Temple and Schur bounds for Fe₄ as a sulfide-bridged cubane

Site 1 is Fe³⁺ (s = 5/2); sites 2, 3, 4 are Fe²⁺ (s = 2). H = Σ J Sᵢ·Sⱼ over 6 bonds (model values, cm⁻¹):
J = 250 on 1–4
J = 200 on 1–2, 1–3
J = 50 on 2–3, 2–4, 3–4
Bound E(S), the lowest energy of total spin S, and find the ground state's spin.

Bounds are rounded outwards (lower ones down, upper ones up), and the squared elements w and the terms of Schur's sum are rounded up. Errors and differences come from the printed numbers.

With S(…) summing spins, H is H₀ = 50 S₂·S₄ + 50 S(2,4)·S₃ + 200 S₁·S(2,3,4) plus V = 50 S₁·S₄. If S(2,4) and S(2,3,4) have spins a and b, H₀ has Kambe's levels ε = −75 b(b+1) + 100 S(S+1) − 1325. Also 50 S₁·S₄ ≥ −50×2×(5/2 + 1) = −350.

By Weyl, a sector's nth level is at least its nth ε − 350; ρ is this bound for n = 2. Its first Kambe state has ⟨H⟩ = η ≥ E, where each bond of V adds J × projection factors × the dot product of the groups it joins. V's squared elements w to other states follow from 6j symbols, and only nonzero ones are listed. Temple gives E ≥ η − Σw/(ρ − η) if η < ρ. The Schur complement gives E ≥ L if L < ρ and Σ w/(ε − 350 − L) ≤ η − L.

S = 7/2, 18 multiplets: (a, b) = (4, 6) at ε = −2900, (3, 5) at −2000, (4, 5) at −2000, (2, 4) at −1250, …
  η = −2900 + 50×(1/3)×(−35/2) = −9575/3, between −3191.667 and −3191.666, and ρ = −2350.
  To (3, 5) at −2000: w = 50²×455/264 < 4309
  To (4, 5) at −2000: w = 50²×455/792 < 1437
  Temple: E ≥ −3191.667 − 5746/841.666 ≥ −3198.50.
  Schur: L = −3198.44 works, as 4309/848.44 + 1437/848.44 ≤ 5.079 + 1.694 = 6.773 ≤ 6.773.

S = 5/2, 18 multiplets: (a, b) = (3, 5) at ε = −2700, (4, 5) at −2700, (2, 4) at −1950, (3, 4) at −1950, …
  η = −2700 + 50×(3/10)×(−15) = −2925. The lowest ε is degenerate, so Weyl's E ≥ −3050 stands.

Diagonalization certifies −3197.2218 ≤ E(7/2) ≤ −3197.2217. Errors from that upper end, relative to η − E ≈ −3191.666 + 3197.2217 = 5.5557, with Schur and Ritz keeping the lowest Kambe states exactly:
  Weyl: ≥ −3250 (950%)
  Temple: ≥ −3198.50 (23%)
  1 state: ≥ −3198.44 (22%), ≤ −3191.666 (100%)
  3 states: ≥ −3197.2312 (0.17%), ≤ −3197.170 (0.93%)
  6 states: ≥ −3197.2219 (<0.01%), ≤ −3197.2214 (<0.01%)
Second-order perturbation theory, −3191.666 − 4309/900 − 1437/900 ≈ −3198.05, is too low by 15% of η − E.

For other spins Weyl gives E(3/2) ≥ −2800 from (2, 4), E(1/2) ≥ −2500 from (1, 3), E(9/2) ≥ −2350 from (4, 6), and no less for the rest. So S = 7/2 is lowest, by between −3050 + 3197.2217 = 147.2217 and −2925 + 3197.2218 = 272.2218 cm⁻¹.